Moment hierarchy for the spin-1/2 XXZ model on the bilayer martini lattice, J = (1, 1, 1, 1), Δ = 1.5

Spins 1/2 with Pauli matrices X, Y, Z sit on the infinite bilayer martini lattice. Its 2D cell has eight sites (A1 to A6, B1, B2), and B1(0,−1) is B1 shifted by (0,−1) cells. Each cell's 16 bonds form four symmetry classes:
class 1, J₁ = 1: A1–A2, A1–A4, A2–A4, A3–A5, A3–A6, A5–A6 (in a layer, making triangles)
class 2, J₂ = 1: A1–B1(0,−1), A2–B1(−1,0), A3–B2(−1,0), A4–B1, A5–B2, A6–B2(0,−1) (in a layer, making three-arm stars)
class 3, J₃ = 1: A1–A6, A2–A3, A4–A5 (rungs, making dimers)
class 4, J₄ = 1: B1–B2 (rungs, making dimers)
H = Σ J (XᵢXⱼ + YᵢYⱼ + Δ ZᵢZⱼ) counts each bond once, with Δ = 1.5. Bound the ground-state energy per site, e.

Bounds and proved ranges are rounded outwards (lower ends down, upper ends up). Gaps and percentages come from the printed numbers.

Let t₁, t₂, t₃, t₄ be the means of ⟨XX + YY⟩ over each class and z₁, z₂, z₃, z₄ those of ⟨ZZ⟩ over each class. Then e = 0.75 t₁ + 0.75 t₂ + 0.375 t₃ + 0.125 t₄ + 1.125 z₁ + 1.125 z₂ + 0.5625 z₃ + 0.1875 z₄. Averaged over spin rotations about z, a bond has ⟨XX⟩ = ⟨YY⟩ = t/2. One bond splits into blocks with ZZ = −1 and 1, with levels −3.5, 0.5, 1.5. Term by term, e ≥ −2 × 3.5 = −7.0000.

Any state bounds e from above. These repeat a unit along the given cell vectors, perhaps with commuting or disjoint gates on top, so that interval arithmetic can evaluate them on the infinite lattice.
optimized unit | repeated by | e ≤
16 unentangled spins | (1,0) (1,−2) | −2.25 + 10⁻⁶
16 spins with 32 commuting gates exp(−iθSᶻSᶻ), one a bond, in local axes | (1,0) (1,−2) | −2.7375
one 14-site and one 10-site cluster | (1,1) (1,−2) | −2.7250
one 14-site and one 10-site cluster joined by three 4-site and two 3-site gates | (1,1) (1,−2) | −2.8505

The matrix ⟨P†Q⟩ over any list of operators is positive semidefinite in every state. A ground state averaged over symmetries keeps its energy, so entries can be equated under translations and 12 point operations, and many vanish or coincide by spin symmetries and time reversal. Optimizing over the remaining entries, or moments, is a semidefinite program, whose dual certificate is verified in interval arithmetic. Lists are centred on A1 and B1, with 1 included, and reach is the sum of an operator's sites' distances from the centre, in bonds. For example, with A1, A2, B1(0,−1), A6 as sites 0 to 3, the matrix's real part includes
P \ Q | X₀ | X₁ | X₂ | iZ₀Y₂ | iZ₀Y₃
X₀ | 1 | (1/2)t₁ | (1/2)t₂ | (1/2)t₂ | (1/2)t₃
X₁ | (1/2)t₁ | 1 | ⟨X₁X₂⟩ | 0 | 0
X₂ | (1/2)t₂ | ⟨X₁X₂⟩ | 1 | −z₂ | 0
iZ₀Y₂ | (1/2)t₂ | 0 | −z₂ | 1 | ⟨Y₂Y₃⟩
iZ₀Y₃ | (1/2)t₃ | 0 | 0 | ⟨Y₂Y₃⟩ | 1

rung | operators added (how many at each centre) | moments | e ≥ | relative gap to −2.8505 | seconds
1 | X, Y, Z to reach 1 (15+15); H's own bond strings to reach 1 (12+12) | 16 | −3.3800 | 19% | <0.1
2 | X, Y, Z to reach 3 (72+78); H's own bond strings to reach 4 (48+57) | 261 | −3.3407 | 17% | <0.1
3 | other Pauli strings on bonds to reach 4 (96+114) | 446 | −3.0925 | 8.5% | 0.2
4 | products of spins two steps apart to reach 2 (108+135) | 1063 | −3.0518 | 7.1% | 0.7
5 | three-spin products to reach 2 (162+162) | 1261 | −3.0131 | 5.7% | 2
6 | other Pauli strings on bonds to reach 5 (192+222); three-spin products to reach 4 (621+567) | 4469 | −2.9731 | 4.3% | 31
Three-spin products live on connected triples.

Starting from rung 5's −3.0131, each group of operators is either dropped or extended by one shell, and the extensions' gains were used to choose rung 6:
operators | e ≥ if dropped | next reach (how many) | moments | e ≥ if extended
X, Y, Z | −3.0577 | 4 (132+132) | 2110 | −3.0103
H's own bond strings | −3.0148 | 5 (96+111) | 1846 | −3.0106
other Pauli strings on bonds | −3.0498 | 5 (192+222) | 1944 | −2.9964
products of spins two steps apart | −3.0380 | 3 (144+135) | 1402 | −3.0117
three-spin products | −3.0518 | 3 (432+486) | 1734 | −2.9888
Dropping X, Y, Z costs most, 0.0446 or 27% of that rung's gap. Of the extensions that were run, that of three-spin products gains most, 0.0243 or 15% of that rung's gap.

Rung 6 raises the −7.0000 found by hand to −2.9731, with a separate certificate that isn't printed. So −2.9731 ≤ e ≤ −2.8505, which is 0.6005 to 0.7231 below the unentangled state's −2.25. Diagonalizing 16 sites with periods (1,0) (1,−2) gives an uncertified −2.8457, which the upper bound rules out for the infinite lattice. Minimizing and maximizing a mean under rung 5 and e ≤ −2.8505 bounds it too.
symmetry-averaged mean | rung 6, uncertified | best trial state | proved range
t₁ | −0.425 | −0.351 | −0.642 to −0.075
t₂ | −0.723 | −0.567 | −1.114 to −0.253
t₃ | −1.086 | −1.017 | not run
t₄ | −0.742 | −0.646 | not run
z₁ | −0.298 | −0.290 | not run
z₂ | −0.641 | −0.681 | not run
z₃ | −0.765 | −0.826 | not run
z₄ | −0.672 | −0.760 | −0.965 to −0.060
XX on A1–B2(0,−1) (2 steps) | 0.171 | not run | 0.000 to 0.384
XX on A1–A3 (2 steps) | 0.122 | not run | −0.019 to 0.234
XX on A1–A5(0,−1) (3 steps) | −0.133 | not run | −0.421 to 0.205
XX on A1–B2 (3 steps) | −0.069 | not run | not run
XX on A1–A3(1,0) (4 steps) | 0.063 | not run | not run

At other values of Δ, rung 5 and a state with commuting gates, its repeating unit and angles chosen afresh for each row, give these bounds, beside some of the rung's uncertified means:
Δ | e ≥ | e ≤ | relative gap | z₁ | z₂ | z₃ | z₄ | XX on A1–B2(0,−1)
0 | −1.9039 | −1.7693 | 7.6% | −0.12 | −0.24 | −0.39 | −0.20 | 0.48
0.5 | −2.1677 | −1.9521 | 11% | −0.20 | −0.33 | −0.50 | −0.30 | 0.40
1 | −2.5292 | −2.1786 | 16% | −0.26 | −0.47 | −0.63 | −0.46 | 0.28
2 | −3.5833 | −3.3936 | 5.6% | −0.32 | −0.74 | −0.84 | −0.76 | 0.12
2.5 | −4.2080 | −4.0784 | 3.2% | −0.32 | −0.82 | −0.89 | −0.84 | 0.08
3.5 | −5.5611 | −5.4950 | 1.2% | −0.33 | −0.91 | −0.94 | −0.92 | 0.04